A local average in the repulsive lattice gas on the triangular lattice

The infinite triangular lattice has a site at each integer (x,y). Bonds join sites that differ by (1,0), (0,1) or (1,−1). Each site holds n = 0 or 1 particles. The Boltzmann weight has a factor (1/10)^(nᵢnⱼ) for each bond and (2/3)^nᵢ for each site. Bound ⟨nᵢ⟩ on site (0,0), averaged over the lattice's symmetries, in any periodic Gibbs state.

Bounds are rounded outwards (lower ones down, upper ones up), and the gaps between them come from the printed numbers.

Averaging over lattice symmetries keeps a state Gibbs. In a Gibbs state any finite set of free sites has Boltzmann probabilities given its boundary (the Dobrushin–Lanford–Ruelle equations), but the boundary's distribution is unknown. So any quantity's average lies between its least and greatest conditional mean, and terms that average to zero by symmetry may be added to it first. The tables give these conditional means, with one boundary state for each distinct row of means, and in each ⟨X⟩ is the wanted average.

Let site 0 = (0,0) be free, with the boundary 1 = (1,0), 2 = (−1,0), 3 = (0,1), 4 = (0,−1), 5 = (1,−1), 6 = (−1,1). Take X = n₀, Y = (n₁ + n₂ + n₃ + n₄ + n₅ + n₆)/6, V = (n₀n₁ + n₀n₂ + n₀n₃ + n₀n₄ + n₀n₅ + n₀n₆)/6 and W = (n₁n₃ + n₁n₅ + n₂n₄ + n₂n₆ + n₃n₆ + n₄n₅)/6. By symmetry ⟨X⟩ = ⟨Y⟩ and ⟨V⟩ = ⟨W⟩.
boundary | odds 0:1 | X | Y | V | W | X − (23/35)(X − Y) + (13/25)(V − W) | X − (4/9)(X − Y) + (2/9)(V − W)
000000 | 3:2 | 2/5 | 0 | 0 | 0 | 0.137 | 0.222
000001 | 15:1 | 1/16 | 1/6 | 1/96 | 0 | 0.136 | 0.111
000011 | 150:1 | 1/151 | 1/3 | 1/453 | 0 | 0.222 | 0.152
000110 | 150:1 | 1/151 | 1/3 | 1/453 | 1/6 | 0.135799 | 0.115
000111 | 1500:1 | 1/1501 | 1/2 | 1/3002 | 1/6 | 0.242 | 0.186
001111 | 15000:1 | 1/15001 | 2/3 | 2/45003 | 1/3 | 0.265 | 0.222
010101 | 1500:1 | 1/1501 | 1/2 | 1/3002 | 1/3 | 0.156 | 0.149
010111 | 15000:1 | 1/15001 | 2/3 | 2/45003 | 1/2 | 0.178 | 0.185
011010 | 1500:1 | 1/1501 | 1/2 | 1/3002 | 0 | 0.329 | 0.2227
011111 | 150000:1 | 7×10⁻⁶ | 5/6 | 6×10⁻⁶ | 2/3 | 0.201 | 0.222
111111 | 1500000:1 | 7×10⁻⁷ | 1 | 7×10⁻⁷ | 1 | 0.137 | 0.222
X − (23/35)(X − Y) + (13/25)(V − W) is least at 000110, so ⟨X⟩ ≥ 0.1357. X − (4/9)(X − Y) + (2/9)(V − W) is greatest at 011010, so ⟨X⟩ ≤ 0.2227.

Let sites 0 = (0,0) and 1 = (0,1) be free, with the boundary 2 = (1,0), 3 = (−1,0), 4 = (0,−1), 5 = (1,−1), 6 = (−1,1), 7 = (1,1), 8 = (0,2), 9 = (−1,2). Take X = (n₀ + n₁)/2, Y = (n₂ + n₃ + n₄ + n₅ + n₆ + n₇ + n₈ + n₉)/8, V = n₀n₁ and W = (n₀n₂ + n₀n₆ + n₁n₂ + n₁n₆)/4. By symmetry ⟨X⟩ = ⟨Y⟩ and ⟨V⟩ = ⟨W⟩.
boundary | X | Y | V | W | X − (9/19)(X − Y) − (7/5)(V − W) | X − (1/49)(X − Y) − (24/5)(V − W)
00000000 | 32/107 | 0 | 2/107 | 0 | 0.1312 | 0.203
00000001 | 167/782 | 1/8 | 1/391 | 0 | 0.168 | 0.199
00000011 | 0.201 | 1/4 | 1/3766 | 0 | 0.224 | 0.201
00000111 | 0.20014 | 3/8 | 1/37516 | 0 | 0.283 | 0.2036
00001000 | 0.0592 | 1/8 | 1/2551 | 0.0296 | 0.1313 | 0.201
00001001 | 0.034 | 1/4 | 1/24151 | 0.017 | 0.160 | 0.120
00001011 | 0.0315 | 3/8 | 4×10⁻⁶ | 0.0158 | 0.216 | 0.114
00001111 | 0.0313 | 1/2 | 4×10⁻⁷ | 0.0156 | 0.275 | 0.116
00010001 | 0.059 | 1/4 | 1/2551 | 0 | 0.149 | 0.061
00010011 | 0.0342 | 3/8 | 1/24151 | 0 | 0.196 | 0.041
00010111 | 0.0315 | 1/2 | 4×10⁻⁶ | 0 | 0.253 | 0.041
00011001 | 0.0066 | 3/8 | 4×10⁻⁶ | 0.0033 | 0.186 | 0.030
00011011 | 0.00364 | 1/2 | 4×10⁻⁷ | 0.00182 | 0.241 | 0.023
00011111 | 0.0033 | 5/8 | 4×10⁻⁸ | 0.0017 | 0.300 | 0.024
00110011 | 0.0066 | 1/2 | 4×10⁻⁶ | 0 | 0.240 | 0.017
00110111 | 0.0036 | 5/8 | 4×10⁻⁷ | 0 | 0.298 | 0.016
00111011 | 0.001 | 5/8 | 4×10⁻⁸ | 0.0003 | 0.297 | 0.015
00111111 | 0.0004 | 3/4 | 4×10⁻⁹ | 0.0002 | 0.356 | 0.017
01110111 | 0.001 | 3/4 | 4×10⁻⁸ | 0 | 0.356 | 0.016
01111111 | 7×10⁻⁵ | 7/8 | 4×10⁻¹⁰ | 3×10⁻⁵ | 0.415 | 0.018
10001000 | 0.006583 | 1/4 | 0.000004 | 0.006583 | 0.131096 | 0.043
10001001 | 0.00364 | 3/8 | 4×10⁻⁷ | 0.00364 | 0.185 | 0.029
10001011 | 0.00334 | 1/2 | 4×10⁻⁸ | 0.00334 | 0.243 | 0.030
10001111 | 0.0033 | 5/8 | 4×10⁻⁹ | 0.0033 | 0.302 | 0.032
10011001 | 0.0007 | 1/2 | 4×10⁻⁸ | 0.0007 | 0.238 | 0.014
10011011 | 0.0004 | 5/8 | 4×10⁻⁹ | 0.0004 | 0.297 | 0.015
10011111 | 0.0003 | 3/4 | 4×10⁻¹⁰ | 0.0003 | 0.356 | 0.017
10111011 | 7×10⁻⁵ | 3/4 | 4×10⁻¹⁰ | 7×10⁻⁵ | 0.355 | 0.016
10111111 | 4×10⁻⁵ | 7/8 | 4×10⁻¹¹ | 4×10⁻⁵ | 0.415 | 0.018
11111111 | 7×10⁻⁶ | 1 | 4×10⁻¹² | 7×10⁻⁶ | 0.474 | 0.020
X − (9/19)(X − Y) − (7/5)(V − W) is least at 10001000, so ⟨X⟩ ≥ 0.1310. X − (1/49)(X − Y) − (24/5)(V − W) is greatest at 00000111, so ⟨X⟩ ≤ 0.2036.

Using every such identity gives a linear program for the boundary states' probabilities. Each row below adds one set of free sites, which replaces any that it contains. Ill-conditioning stops the optimization short in rows 4, 5, 7 and 8. Gaps are relative to |⟨nᵢ⟩|, which is 0.160 at the last row's midpoint.
region added | unknowns | ⟨nᵢ⟩ ≥ | ⟨nᵢ⟩ ≤ | gap | time
each single site | 13 | 0.136 | 0.223 | 54% | <0.01 s
(0,0), (0,1) | 84 | 0.141 | 0.168 | 17% | 0.02 s
(0,0), (1,0), (0,1) | 104 | 0.141 | 0.165 | 15% | 0.03 s
(0,0), (0,1), (0,2) | 392 | 0.1557 | 0.1646 | 5.6% | 0.5 s
(1,−1), (0,0), (1,0), (0,1) | 576 | 0.1557 | 0.1646 | 5.6% | 0.9 s
(0,0), (1,0), (0,1), (1,1), (0,2) | 1,056 | 0.1569 | 0.1640 | 4.4% | 6 s
(0,0), (1,0), (2,0), (0,1), (1,1), (0,2) | 720 | 0.1569 | 0.1640 | 4.4% | 3 s
(1,−1), (2,−1), (0,0), (1,0), (2,0), (0,1), (1,1) | 1,134 | 0.1569 | 0.1640 | 4.4% | 10 s

In row 3, the range is [6×10⁻⁵, 0.242] from one region and its own symmetries alone, [0.138, 0.195] with identities between single sites and [0.141, 0.167] with those between pairs. With translations as the only lattice symmetry, the optimization breaks down and gives just [0.000, 0.978]. With the weight (1/10)^(nᵢnⱼ) changed to w^(nᵢnⱼ), row 3 gives [0.130, 0.160] at w = 1/20, [0.155, 0.173] at w = 1/6 and [0.171, 0.184] at w = 1/4.